Stability against breakup of an exciton on a neutral donor with hole mass 5 and electron masses 10 and 1 in a plane

Four point charges move in a continuous plane, with H = Σ pᵢ²/2mᵢ + Σᵢ<ⱼ qᵢqⱼ/rᵢⱼ and ħ = 1. Particles 1 to 4 have charges +1, −1, +1, −1 and masses ∞, 10, 5, 1. E is the bottom of the spectrum. Labels such as 12 name groups of particles. Is there a bound state, and by how much?

All bounds are rounded outwards (lower ones down, upper ones up). Percentages come from the printed numbers and, except the first trial function's, are rounded down.

By the HVZ theorem the continuum starts at the lowest breakup into two fragments. A trial energy proves binding only against lower bounds on those. A fragment with no attraction counts as 0, and a pair with attraction −g/r and ν = 1/mᵢ + 1/mⱼ has −2g²/ν. Triples are bounded below by a verified local energy (Barta) or by their pairs. Upper bounds come from Gaussians or from their own breakups. Rounded outwards:
12: g = 1, ν = 0.1, energy −20
14: g = 1, ν = 1, energy −2
23: g = 1, ν = 0.3, energy [−6.66667, −6.66666]
34: g = 1, ν = 1.2, energy [−1.66667, −1.66666]
123: [−20.04848, −20.00000], not shown to be below its pair 12
124: [−20.03328, −20.00000], not shown to be below its pair 12
134: [−2.28118, −2.25452], at least 12% below its pair 14
234: [−6.68064, −6.66666], not shown to be below its pair 23

The breakups are:
fragments | their charges | energy
12 + 34 | 0, 0 | [−21.66667, −21.66666]
124 + 3 | −1, +1 | [−20.03328, −20.00000]
123 + 4 | +1, −1 | [−20.04848, −20.00000]
14 + 23 | 0, 0 | [−8.66667, −8.66666]
234 + 1 | −1, +1 | [−6.68064, −6.66666]
134 + 2 | +1, −1 | [−2.28118, −2.25452]
13 + 24 | +2, −2 | 0
The lowest is 12 + 34.

A first trial function is exp(−Σ aᵢⱼrᵢⱼ²), with a₁₂ = 160, a₁₄ = 0.016, a₂₃ = 0.12, a₃₄ = 1.1 and the rest zero. Its kinetic energy is Σaν ≈ (160 × 0.1 + 0.016 × 1 + 0.12 × 0.3 + 1.1 × 1.2) ≈ 17.37. Each ⟨1/r⟩ is √(2π/Ω), where Ω is the pair's resistance in a network of conductances aᵢⱼ: Ω₁₂ = 0.006249, Ω₁₃ = 7.370, Ω₁₄ = 8.056, Ω₂₃ = 7.365, Ω₂₄ = 8.052, Ω₃₄ = 0.8976. The potential energy is −31.71 + 0.9233 − 0.8831 − 0.9236 + 0.8834 − 2.646 ≈ −34.36. The total, about −16.99, is 22% short of −21.66667.

Sums of such Gaussians, with every aᵢⱼ locally optimized as a random search adds terms, under a growing cap on their widths, give in ball arithmetic the upper bounds U. Margins are relative, and rounded down.
Gaussians | U | margin below −21.66667 | seconds
1 | −17.011 | −21.5% | 0.06
3 | −21.035 | −2.92% | 0.2
8 | −21.582 | −0.391% | 0.6
20 | −21.66181 | −0.0225% | 1.4
60 | −21.66645 | −0.00102% | 3.1
200 | −21.66750 | 0.00383% | 11

U first passes −21.66667 with 200 Gaussians. The system is bound, by at least 8.30×10⁻⁴. A separate splitting of H into triples gives E ≥ −22.025, so the binding energy is at most 0.359.

In the last trial state (⟨1/r⟩ is rounded so as to raise the energy, and ⟨r⟩ is uncertified):
pairs | qᵢqⱼ | ⟨1/r⟩ | ⟨r⟩ | ⟨r⟩ of the pair alone
12 | −1 | 39.986 | 0.0500 | 0.0500
13 | +1 | 0.46334 | 5.57 | –
14 | −1 | 0.43583 | 5.61 | 0.500
23 | −1 | 0.47530 | 5.57 | 0.150
24 | +1 | 0.43290 | 5.61 | –
34 | −1 | 3.3336 | 0.600 | 0.600